Bounds on the magnetization curve of the spin-1/2 Heisenberg antiferromagnet on a four-coordinated trigonal net, J = (1, 1/3)

Spins 1/2 sit on an infinite four-coordinated trigonal net. Its 3D cell has three sites (A1 to A3), and A2(1,0,0) is A2 shifted by (1,0,0) cells. Each cell's six bonds form two symmetry classes:
class 1, J₁ = 1: A1–A2, A1–A3, A2–A3 (making triangles)
class 2, J₂ = 1/3: A1–A2(1,0,0), A1–A3(0,−1,0), A2–A3(0,0,−1) (making chains)
H = Σ J Sᵢ·Sⱼ − h Σ Sᶻᵢ counts each bond once, with ħ = 1. Bound the ground-state energy per site e at every h ≥ 0, and the field h* at which all spins become polarized.

Decimal bounds and ranges are rounded outwards (lower ends down, upper ends up). Gaps and the trial energy's size come from the rounded bounds.

Let c₁, c₂ be the mean of ⟨S·S⟩ over each class, and m that of ⟨Sᶻ⟩. Then e = c₁ + (1/3)c₂ − hm. A piece with total spin T has Tᶻ ≤ T, so any rising line under its levels, plotted against T, is an operator inequality in Tᶻ. Averaged over the piece's symmetry copies, it holds for these means in any state. S₁, S₂, … are a piece's spins as listed, and a sum of spins shares its letter with its quantum number.

The bond A1–A2 has levels −3/4, 1/4 at T = 0, 1, so c₁ ≥ max[−3/4, 2m − 3/4].
The bond A1–A2(1,0,0) likewise gives c₂ ≥ max[−3/4, 2m − 3/4].
(a) On the triangle {A1, A2, A3}, T = S₁+S₂+S₃ gives S₁·S₂ + S₁·S₃ + S₂·S₃ = (1/2)T(T+1) − 9/8. Its lowest level for each T is −3/4, 3/4 at T = 1/2, 3/2, and Tᶻ averages to 3m. So
  3c₁ ≥ max[−3/4, (9/2)m − 3/2].
(b) On the 5-site piece {A1, A2(1,0,0), A3(0,−1,0), A2, A3}, K = S₄+S₅, L = S₂+S₃+K and T = S₁+L give 2S₁·L + S₄·S₅ = T(T+1) − L(L+1) + (1/2)K(K+1) − 3/2. Its lowest level for each T is −11/4, −11/4, 9/4 at T = 1/2, 3/2, 5/2, and Tᶻ averages to 5m. So
  5c₁ + 4c₂ ≥ max[−11/4, 25m − 41/4].

Minimizing e under these, with c₁ ≤ 1/4, c₂ ≤ 1/4 and |m| ≤ 1/2, gives a broken line:
h | optimal c₁, c₂ | optimal m | e ≥
0 to 7/8 | −1/4, −3/8 | 1/6 | −3/8 − (1/6)h
7/8 to 13/6 | −29/124, −49/124 | 11/62 | −34/93 − (11/62)h
above 13/6 | 1/4, 1/4 | 1/2 | 1/3 − (1/2)h
As e is concave in h, and its slope is at least −1/2, only the corners need proof, each by a positive combination of the inequalities:
  h = 0: e = (7/12)c₁ + (1/12)(5c₁ + 4c₂) ≥ −7/48 − 11/48 = −3/8
  h = 7/8: e = (7/24)(2c₁ − 3m) + (1/12)(5c₁ + 4c₂) ≥ −7/24 − 11/48 = −25/48
  h = 13/6: e = (1/3)(c₂ − 2m) + (1/2)(2c₁ − 3m) ≥ −1/4 − 1/2 = −3/4

Trial states give upper bounds. In the cone state the spins have azimuth 0° at A1, 120° at A2, 240° at A3, advancing by 60°, 60° and 300° per cell along the axes, and one polar angle θ. So e ≤ −(5/24) sin²θ + (1/3) cos²θ − (1/2)h cos θ, which is least at cos θ = (6/13)h, up to 1.
State 1 has each class-1 triangle at its lowest level with T = Tᶻ = 1/2, shared equally by its sites: c₁ = −1/4, c₂ = 1/36 and m = 1/6, so e ≤ −13/54 − (1/6)h.
State 2 has all spins up: c₁ = 1/4, c₂ = 1/4 and m = 1/2, so e ≤ 1/3 − (1/2)h.

The pieces are added one at a time below. Gaps are relative to 0.240, the size of the trial energy at h = 0. The last column is what the inequalities allow once e is at most the trial energy, before that is rounded.
h | e ≥ from bonds | with (a) | with (b) | e ≤ | gap | m over its saturated value
0 | −1.000 | −0.500 | −0.375 | −0.240 (state 1) | 56% | ≤ 0.48
0.5 | −1.000 | −0.500 | −0.459 | −0.324 (state 1) | 56% | ≤ 0.52
1 | −1.000 | −0.556 | −0.544 | −0.407 (state 1) | 57% | 0.06 to 0.59
1.5 | −1.000 | −0.639 | −0.632 | −0.490 (state 1) | 59% | 0.15 to 0.78
2 | −1.000 | −0.723 | −0.721 | −0.669 (cone) | 22% | 0.29 to 0.97

Above h = 13/6 the lower bound equals the polarized state's energy, so h* ≤ 13/6 < 2.167. The cone is lower than that state up to h = 13/6. So h* = 13/6 exactly.